The Hartree–Fock weight in trans-HNPH, from energy moments

HNPH is a chain H–N–P–H′ with dihedral angle τ (0° is cis), with z pointing from N to P and H in the yz plane on the +y side. It has N–H = 1.03 Å, N–P = 1.59 Å, P–H′ = 1.45 Å, ∠HNP = 109°, ∠H′PN = 99° and τ = 180°. Ĥ is the Coulomb Hamiltonian of 8 electrons (16 more are frozen) in 8 orbitals: 8a′² 9a′² 2a″² 10a′² of Hartree–Fock (RHF) in cc-pVDZ, and the span of their 4 most occupied MP2 natural virtuals. Its rounded integrals define a finite-basis problem, not the continuum one. Energies are in mEh, with totals counted from E(RHF) = −396.302 Eh. The Fock levels are 8a′ −571 (46% on N), 9a′ −531 (50% on N), 2a″ −416 (59% on N), 10a′ −376 (50% on P), 3a″ 153 (55% on P), 11a′ 340 (61% on P), 12a′ 554 (53% on P) and 13a′ 866. Percentages are uncertified weights of orbitals on atoms and, below, of vectors in excitations i → a of the RHF determinant (only the largest are listed).

ψ is the lowest of 924 ¹A′ states (in Cs), with energy E₀. Bound w = |⟨Φ|ψ⟩|², for the RHF determinant Φ, from its Lanczos coefficients a_k (diagonal) and b_k, which encode its energy moments, and a sharp floor under the second level. Bounds are rounded outwards. Widths are taken from the printed bounds; other table entries, intermediate steps and diagnostics use unrounded values.

As exceptions, (V/D)², the share of the variance and the share of the slack come from the printed numbers.

The second ¹A′ level (68% 2a″ → 3a″), rounded down, is β = 256. A verified Cholesky factorization of Ĥ − β plus a rank-one term proves that only ψ lies below it (this step needs the whole matrix, and is not timed below). So w is Φ's whole weight below 256. These are the heaviest excitations in ψ, each with the norm V and mean energy D of its part of ĤΦ, and the first-order weight (V/D)² (all uncertified):
excitation | coupling V | energy D | (V/D)² | weight in ψ
2a″² → 3a″² | 138 | 579 | 0.057 | 0.029
10a′² → 11a′² | 60 | 907 | 0.0044 | 0.0042
8a′ 2a″ → 3a″ 12a′ | 128 | 1250 | 0.010 | 0.0041
9a′ 2a″ → 3a″ 11a′ | 75 | 1072 | 0.0049 | 0.0026
2a″ 10a′ → 3a″ 13a′ | 108 | 1385 | 0.0061 | 0.0024

Their V² make up 40% of the variance, b₁² = 373.01². With a₁ = 0, Cantelli's inequality gives w ≥ 256²/(256² + 373.01²) ≈ 0.320. Next, a₂ = 1761.35, so the Ritz values are 880.675 ∓ √(880.675² + 373.01²) = −75.74 and 1837.09. As E₀ is below the first, averaging (Ĥ − 1837.09)² in Φ gives w ≤ (373.01² + 1837.09²)/1912.83² ≈ 0.961 (Gauss). For the other side, the pivots of the Lanczos matrix minus β start from d₁ = −256, with d₂ = 1761.35 − 256 + 373.01²/256 = 2048.9. Closing the chain with a* = β + b₂²/d₂ = 256 + 768.18²/2048.9 = 544.0 makes β an eigenvalue, with the levels −135.3, 256 and 2184.7 (Gauss–Radau) and the lowest eigenvector (1, −0.3628, 0.4103). No spectrum with these moments has less weight below β (Chebyshev–Markov–Stieltjes), so w ≥ 1/(1 + 0.3628² + 0.4103²) ≈ 0.769.

Repeating this for 10 steps (5 ms to find a_k and b_k), the lowest levels also enclose E₀ (Lehmann, Ritz). The last column uses the uncertified w = 0.92770:
k | a_k | b_k | d_k | a* | E₀ ≥ | E₀ ≤ | w ≥ | w ≤ | width/(1 − w)
1 | 0 | 373 | −256 | −288 | −543.6 | 0 | 0.320 | 1 | 9.4
2 | 1761 | 768 | 2049 | 544 | −135.4 | −75.7 | 0.769 | 0.961 | 2.7
3 | 2375 | 1205 | 1831 | 1049 | −101.1 | −86.5 | 0.880 | 0.945 | 0.90
4 | 2504 | 1163 | 1455 | 1185 | −94.7 | −90.2 | 0.910 | 0.935 | 0.35
5 | 3157 | 1473 | 1972 | 1356 | −92.7 | −91.2 | 0.9212 | 0.9307 | 0.13
6 | 3032 | 1398 | 1677 | 1421 | −92.13 | −91.62 | 0.9249 | 0.9289 | 0.055
7 | 3439 | 1282 | 2018 | 1070 | −91.89 | −91.74 | 0.9268 | 0.9281 | 0.018
8 | 2911 | 1430 | 1841 | 1367 | −91.825 | −91.780 | 0.92740 | 0.92785 | 0.0062
9 | 3126 | 1326 | 1759 | 1255 | −91.806 | −91.791 | 0.92759 | 0.92776 | 0.0024
10 | 3120 | 1339 | 1864 | 1217 | −91.7993 | −91.7949 | 0.927667 | 0.927720 | 0.00073

At k = 3, 73% of the slack is in the lower bound, whose spectrum puts 0.080 at 256. The true second level has 2.8×10⁻⁵, and the heaviest excited levels have 0.011 at 476 (56% 2a″² → 3a″²), 0.0034 at 536 (33% 9a′ → 11a′) and 0.0032 at 771 (18% 2a″ 10a′ → 3a″ 11a′), uncertified. Lowering β to 82 or −22 would leave w ≥ 0.752 or 0.353. Knowing E₀ = −91.80 would give Eckart's w ≥ 256/347.80 ≈ 0.736, and Gordon's w ≤ 1/(1 + (91.80/373.01)²) ≈ 0.943, and then [0.901, 0.933] at k = 2, [0.9200, 0.9291] at k = 3 and [0.9254, 0.9282] at k = 4.

Varying N–H, with new orbitals each time:
N–H | b₁ | a₂ | b₂ | β | w ≥ (Cantelli) | w at k = 2 | w later | heaviest excitation
0.90 Å | 367 | 1734 | 764 | 254 | 0.324 | [0.768, 0.961] | [0.9251, 0.9291] at k = 6 | 2.9% 2a″² → 3a″²
1.03 Å | 373 | 1761 | 768 | 256 | 0.320 | [0.769, 0.961] | [0.9249, 0.9289] at k = 6 | 2.9% 2a″² → 3a″²
1.20 Å | 376 | 1683 | 723 | 258 | 0.319 | [0.772, 0.957] | [0.9233, 0.9264] at k = 6 | 2.9% 2a″² → 3a″²
1.40 Å | 382 | 1561 | 702 | 250 | 0.299 | [0.750, 0.950] | [0.9139, 0.9164] at k = 6 | 2.8% 2a″² → 3a″²
1.60 Å | 388 | 1475 | 727 | 155 | 0.137 | [0.602, 0.943] | [0.8891, 0.8940] at k = 6 | 2.7% 2a″² → 3a″²